Classical Heisenberg spins on the honeycomb lattice, with J₁, J₂, J₄ and J₅

The infinite honeycomb lattice consists of the integer points (x, y) with x − y not divisible by 3, with metric R² = x² + xy + y². Each site has a classical unit vector S in three dimensions, and H = Σ J Sᵢ·Sⱼ, counting each pair once, with couplings labelled by symmetry class.

class | R² | example | pairs per site
1 | 1 | (1,0) to (0,1) | 3/2
2 | 3 | (2,0) to (0,1) | 3
4 | 7 | (−2,0) to (0,1) | 3
5 | 9 | (−2,0) to (1,0) | 3

Bound the ground-state energy per site, E₀, for (J₁, J₂, J₄, J₅) = (−4, 2, 1, −2), (5, 1, −1, 1), (4, 3, 1, −4) and (−12, 9, 9, 7).

Decimal bounds are rounded outwards (lower ones down, upper ones up). The field that saturates the spins is rounded up, and gaps come from the printed bounds.

The Luttinger–Tisza method relaxes |S| = 1 on every site to ⟨|S|²⟩ = 1 on average. The energy is then a quadratic form in Fourier modes, so E₀ ≥ min λ(k), where λ is the lowest eigenvalue of Λ = ½ Σ J e^(ik·r), summed over the separations r from one sublattice to another. Here k·r = ux + vy, and the sublattices are those of (0,1) and (1,0). The nonzero upper entries are
Λ₁₁ = Λ₂₂ = J₂(cos(2u−v) + cos(u+v) + cos(u−2v)) + J₅(cos 3u + cos(3u−3v) + cos 3v)
Λ₁₂ = (1/2)J₁(e^(i(u−v)) + e^(iv) + e^(−iu)) + (1/2)J₄(e^(i(3u−2v)) + e^(i(2u−3v)) + e^(i(u+2v)) + e^(i(−u+3v)) + e^(i(−2u−v)) + e^(i(−3u+v)))

Symmetric points of the zone, with some exact eigenvalues, are:
k₁ = (0°, 0°): (6J₂ + 6J₅ − 3J₁ − 6J₄)/2, (3J₁ + 6J₂ + 6J₄ + 6J₅)/2
k₂ = (120°, 0°): (6J₅ − 3J₂)/2 (×2)
k₃ = (120°, 60°): (−J₁ − 2J₂ − 2J₄ − 2J₅)/2, (J₁ − 2J₂ + 2J₄ − 2J₅)/2

For (−4, 2, 1, −2), in terms of each class's mean C = ⟨Sᵢ·Sⱼ⟩, the energy per site is E = −6C₁ + 6C₂ + 3C₄ − 6C₅ ≥ −21. A squared sum of the spins a, b, c, … of a cluster is never negative, and averaging it over the cluster's symmetry images constrains these means. Brackets give the classes of its pairs. Elaborate squares can do better than simple ones, but are listed only where they match the best bound from λ.
On the 4-site cluster a (1,0), b (0,1), c (3,1), d (0,2) [ab, bd in class 1; ad in 2; ac, cd in 4; bc in 5], ⟨|a − b + c + d|²⟩ = 4 − 4C₁ + 2C₂ + 4C₄ − 2C₅, so L₁ = 2 − 2C₁ + C₂ + 2C₄ − C₅ ≥ 0.
On the centred triangle a (1,−1), b (1,0), c (2,0), d (0,1) [ab, bc, bd in 1; ac, ad, cd in 2], ⟨|a − b + c + d|²⟩ = 4 − 6C₁ + 6C₂, so L₂ = 2 − 3C₁ + 3C₂ ≥ 0.
On (2,0), (0,1), (1,2) [all pairs in class 2], ⟨|a + b + c|²⟩ = 3 + 6C₂, so L₃ = 1 + 2C₂ ≥ 0. So E + 41/4 = (3/2)L₁ + L₂ + (3/4)L₃ + (9/2)(1 − C₅) ≥ 0.
In floating point, λ = −3, −9, −1 at the symmetric points. The least found is −9.2759, at k = (112.7°, 0°). A grid of N steps along each reciprocal period misses at most B(2π/N)²/8, where B sums bounds on Λ's second derivatives in those phases. With B = 44, the grids N = 8, 64, 8192 (refined only where needed, in interval arithmetic) have the least λ = −8.4853, −9.2756, −9.27587, and so prove E₀ ≥ −11.9, −9.329, −9.2759, in 0.2 s.
Coplanar spins at azimuth k·r + φ on the site at r (one φ for each sublattice), with k = (112.7°, 0°), φ = (0°, 0°), all at polar angle 90° (as whenever none is given), have C = (0.07606, −0.49132, −0.05341, 0.95189) and E ≤ −9.2758. So −9.2759 ≤ E₀ ≤ −9.2758. Relative to the size of the upper bound, the gaps were 126% (bonds), 11% (squares) and 0.0011% (Luttinger–Tisza, all from the grid and rounding). The lower bound used only ⟨|S|²⟩ = 1, so it holds for every mode. The uniform mode has eigenvalue −3, so at magnetization M, E ≥ −9.2759 + 6.2759M², and a field h ≥ 12.56, which adds −hM, saturates the spins.

For (5, 1, −1, 1), E = (15/2)C₁ + 3C₂ − 3C₄ + 3C₅ ≥ −33/2.
On the sites of L₂, L₄ = ⟨|a + 2b + c + d|²⟩ = 7 + 12C₁ + 6C₂ ≥ 0.
On a (1,−1), b (−1,0), c (1,0), d (2,0), e (0,2) [ac, cd in 1; ab, ad, ce in 2; bc, de in a further class 3, with R² = 4; ae, be in 4; bd in 5], L₅ = ⟨|a + b + c + d − e|²⟩ = 5 + 4C₁ + 2C₂ − 4C₄ + 2C₅ ≥ 0.
On the centred triangle a (−1,0), b (2,0), c (0,1), d (−1,3) [ac, bc, cd in 2; ab, ad, bd in 5], ⟨|a + b − c + d|²⟩ = 4 − 6C₂ + 6C₅, so L₆ = 2 − 3C₂ + 3C₅ ≥ 0.
On (0,1), (3,1), (0,4) [all pairs in class 5], ⟨|a + b + c|²⟩ = 3 + 6C₅, so L₇ = 1 + 2C₅ ≥ 0. So E + 29/4 = (3/8)L₄ + (3/4)L₅ + (1/4)L₆ + (3/8)L₇ ≥ 0.
Here λ = 3/2, 3/2, −7/2 at the symmetric points. The least found is −6.9534, at k = (76.2°, 38.1°). With B = 86/3, the grids N = 8, 64, 8192 have the least λ = −6.5453, −6.9485, −6.9534, and so prove E₀ ≥ −8.8, −6.984, −6.9535.
Coplanar spins with k = (76.2°, 38.1°), φ = (0°, −173.8°) have C = (−0.59114, 0.05899, 0.40418, −0.49478) and E ≤ −6.9534. So −6.9535 ≤ E₀ ≤ −6.9534. The gaps were 137% (bonds), 4.3% (squares) and 0.0014% (Luttinger–Tisza, all from the grid and rounding).

For (4, 3, 1, −4), E = 6C₁ + 9C₂ + 3C₄ − 12C₅ ≥ −30.
On the sites of L₂, ⟨|a + b + c + d|²⟩ = 4 + 6C₁ + 6C₂, so L₈ = 2 + 3C₁ + 3C₂ ≥ 0.
On a (0,−1), b (1,0), c (2,0), d (−1,1) [bc in 1; ab, ad, bd in 2; ac, cd in 4], ⟨|a + b + c + d|²⟩ = 4 + 2C₁ + 6C₂ + 4C₄, so L₉ = 2 + C₁ + 3C₂ + 2C₄ ≥ 0. So E + 18 = (3/2)L₈ + (3/2)L₉ + 12(1 − C₅) ≥ 0.
Here λ = −12, −33/2, −2 at the symmetric points. The least found is −16.5443, at k = (120°, 2°). With B = 72, the grids N = 8, 64, 8192 have the least λ = −14.7279, −16.5392, −16.54427, and so prove E₀ ≥ −20.3, −16.626, −16.5443.
Coplanar spins with k = (120°, 2°), φ = (0°, 120°) have C = (−0.01995, −0.49940, 0.00874, 0.99635) and E ≤ −16.5442. So −16.5443 ≤ E₀ ≤ −16.5442. The gaps were 81% (bonds), 8.8% (squares) and 0.00060% (Luttinger–Tisza, all from the grid and rounding).

For (−12, 9, 9, 7), E = −18C₁ + 27C₂ + 27C₄ + 21C₅ ≥ −93.
On a (1,−1), b (−1,0), c (1,0), d (2,0), e (0,1), f (0,2) [ac, cd, ce, ef in 1; ab, ad, ae, be, cf, de in 2; bc, df in 3; af, bf in 4; bd in 5], ⟨|a + b − c + d + e + f|²⟩ = 6 − 4C₁ + 8C₂ + 4C₄ + 2C₅, so L₁₀ = 3 − 2C₁ + 4C₂ + 2C₄ + C₅ ≥ 0.
On (1,0), (3,1), (0,2) [ac in 2; ab, bc in 4], L₁₁ = ⟨|a + b + c|²⟩ = 3 + 2C₂ + 4C₄ ≥ 0.
On the sites of L₅, L₁₂ = ⟨|a + b − c + d + e|²⟩ = 5 − 4C₁ + 2C₂ + 4C₄ + 2C₅ ≥ 0.
On the sites of L₆, ⟨|a + b + c + d|²⟩ = 4 + 6C₂ + 6C₅, so L₁₃ = 2 + 3C₂ + 3C₅ ≥ 0. So E + 75/2 = (1/2)L₁₀ + (9/4)L₁₁ + (17/4)L₁₂ + 4L₁₃ ≥ 0.
Here λ = 39, 15/2, −19 at the symmetric points. The least found is −34.1489, at k = (43.3°, −43.3°). With B = 212, the grids N = 8, 64, 8192 have the least λ = −33.8918, −34.1467, −34.1489, and so prove E₀ ≥ −50.3, −34.41, −34.1490.
Coplanar spins with k = (43.3°, −43.3°), φ = (0°, −28.9°) have C = (0.381914, −0.094300, −0.537350, −0.486661) and E ≤ −34.1488. So −34.1490 ≤ E₀ ≤ −34.1488. The gaps were 172% (bonds), 9.8% (squares) and 0.00059% (Luttinger–Tisza, all from the grid and rounding).